Temple's bound for H₆⁵⁺ as a piece of the body-centred cubic lattice

Nuclei 1–6, each of charge 1, are fixed at (0,0,0), (0,2,2), (1,1,1), (1,1,3), (2,0,2) and (2,2,4), in units of 3/√3. An electron in ℝ³, at distances r₁, …, r₆ from them, has H = −½Δ − 1/r₁ − … − 1/r₆ in atomic units. We enclose its ground energy E from a trial function's mean ⟨H⟩ and variance σ².

Bounds are rounded outwards (lower ones down, upper ones up), and gaps come from the printed numbers. Each basis's ⟨H⟩ and Eckart's numerator are rounded up, and ρ and Eckart's denominator down.

The point group C₂h makes the sites within {1,6}, {2,5} and {3,4} equivalent. The distances, which the sums use unrounded, are
site | to 1 | to 2 | to 3 | to 4 | to 5 | to 6 | others' charge/distance, summed | ⟨H⟩ in its 1s orbital
1 | 0 | 4.90 | 3 | 5.74 | 4.90 | 8.49 | 1.03 | −1.53
2 | 4.90 | 0 | 3 | 3 | 4.90 | 4.90 | 1.28 | −1.77
3 | 3 | 3 | 0 | 3.46 | 3 | 5.74 | 1.46 | −1.95

The ground state has no node, so the group leaves it unchanged, and all trial functions below are invariant too. If ρ is at most the next level of that symmetry, then ⟨(H−E)(H−ρ)⟩ ≥ 0, so E ≥ ⟨H⟩ − σ²/(ρ − ⟨H⟩) once ⟨H⟩ < ρ. Birman–Schwinger with N Sturmian shells on each of the 6 sites and a bounded tail certifies these floors under the first three such levels:
N | lowest | second | third | time
2 | −3.57 | −3.56 | −3.55 | 20 ms
4 | −2.28 | −2.06 | −2.03 | 20 ms
6 | −2.14 | −1.73 | −1.65 | 50 ms
8 | −2.11 | −1.66 | −1.56 | 0.1 s
12 | −2.10 | −1.63 | −1.52 | 1.3 s
13 | −2.099 | −1.626 | −1.517 | 2.1 s
So take ρ = −1.63.

As a first trial function u, add up
e^(−0.4rᵢ²) + e^(−2.5rᵢ²) for i = 1,6;
5e^(−0.4rᵢ²) + 3e^(−2.5rᵢ²) for i = 2,5;
e^(−0.08rᵢ²) + 10e^(−0.4rᵢ²) + 7e^(−2.5rᵢ²) for i = 3,4.
With T = −½Δ and V = T − H, normalized u has ⟨T⟩ = 0.384, ⟨V⟩ = 2.430, ‖Tu‖² = 0.623, 2⟨Tu,Vu⟩ = 2.891 and ⟨V²⟩ = 6.714. So ⟨H⟩ is in [−2.046, −2.045] and σ² = ‖Hu‖² − ⟨H⟩² ≈ 0.623 − 2.891 + 6.714 − 4.186, from unrounded integrals, is at most 0.261, which gives E ≥ −2.046 − 0.261/0.415 ≥ −2.68.

Now give each site Gaussians with exponents 0.02×2.5ʲ, j = 0–31 for s, 1–10 for p, 1–6 for d and 2–4 for f, and keep their combinations of that symmetry; the interval integrals take 8.2 s. Temple uses the Ritz vector, and Lehmann's bound is Temple's maximized over the basis, which grows in j or in angular momentum, whichever gives the smaller σ². The split is the percentage of σ² within 0.12 of a site, from 0.12 to 1.2, and beyond 1.2 (uncertified).
basis | size | ⟨H⟩ | σ² ≤ | split | Temple | Lehmann | its gap/(−E)
s, j≤3 | 12 | −2.011 | 0.298 | 32/52/16 | −2.80 | −2.70 | 33%
s, j≤6 | 21 | −2.060 | 0.228 | 72/17/11 | −2.60 | −2.48 | 20%
s, j≤10 | 33 | −2.062 | 0.0762 | 52/16/32 | −2.24 | −2.22 | 7.5%
sp, j≤10 | 83 | −2.0945 | 0.0389 | 92/3/5 | −2.179 | −2.170 | 3.6%
sp, j≤15 | 98 | −2.0945 | 0.00658 | 58/11/31 | −2.109 | −2.108 | 0.64%
sp, j≤20 | 113 | −2.09451 | 0.00327 | 15/23/62 | −2.1016 | −2.1005 | 0.29%
spd, j≤20 | 167 | −2.09554 | 0.000689 | 56/15/29 | −2.0971 | −2.0969 | 0.065%
spd, j≤25 | 182 | −2.095545 | 0.000351 | 15/29/56 | −2.09630 | −2.09613 | 0.028%
spdf, j≤25 | 215 | −2.095593 | 8.27×10⁻⁵ | 51/21/28 | −2.09578 | −2.09574 | 0.0070%
spdf, j≤31 | 233 | −2.0955932 | 4.63×10⁻⁵ | 13/37/50 | −2.095693 | −2.095657 | 0.0030%
In the last row Temple's bound is 4.63×10⁻⁵/0.466 ≈ 9.9×10⁻⁵ under ⟨H⟩, and beats the Sturmian floor −2.099.

Raising the top exponent from 191 to 18626 divides σ² by 5.9 and lifts Temple's bound by 0.070, while the unrounded ⟨H⟩ moves by 7×10⁻⁶. A missing cusp costs variance in proportion to (charge × ψ)² at the site. The best ψ has |ψ| = 0.038 at {1,6}, |ψ| = 0.17 at {2,5} and |ψ| = 0.33 at {3,4}, which, counting every site, predicts shares of 1%, 21% and 78%; within 0.12 of the sites, the row sp, j≤10 has 1%, 21% and 78%.

Leaving out some of the 233 functions moves the two unrounded bounds as follows:
left out | ⟨H⟩ rises by | Lehmann falls by
j>10 | 7.0×10⁻⁶ | 0.069
exponents up to 0.05 | 4.2×10⁻⁷ | 3.4×10⁻⁶
p | 0.0011 | 0.0082
d | 0.00063 | 0.0025
f | 4.8×10⁻⁵ | 0.00039
those on {1,6} | 0.00060 | 0.00054
those on {2,5} | 0.011 | 0.0065
those on {3,4} | 0.057 | 0.048

The second level's floor from N = 2, −3.56, is under E itself and can't serve as ρ. With ρ = −2.06 from N = 4, Temple's last gap would be 0.0013 in place of 9.9×10⁻⁵. Ignoring symmetry, ρ couldn't exceed the first excited level, about −1.873 (uncertified), which would widen the gap at least 2.0-fold. Lehmann's method with two levels under ρ = −1.52 gives E ≥ −2.095645. Its floor for the second level of this symmetry, with the second Ritz value, puts that level in [−1.61687, −1.61666], which is [0.47872, 0.47899] above E. By Eckart's inequality, at most (⟨H⟩ − E)/(ρ − E) ≤ 5.2×10⁻⁵/0.465 ≤ 0.00012 of the last Ritz vector's squared norm lies outside the true state. Altogether −2.095645 ≤ E ≤ −2.0955932.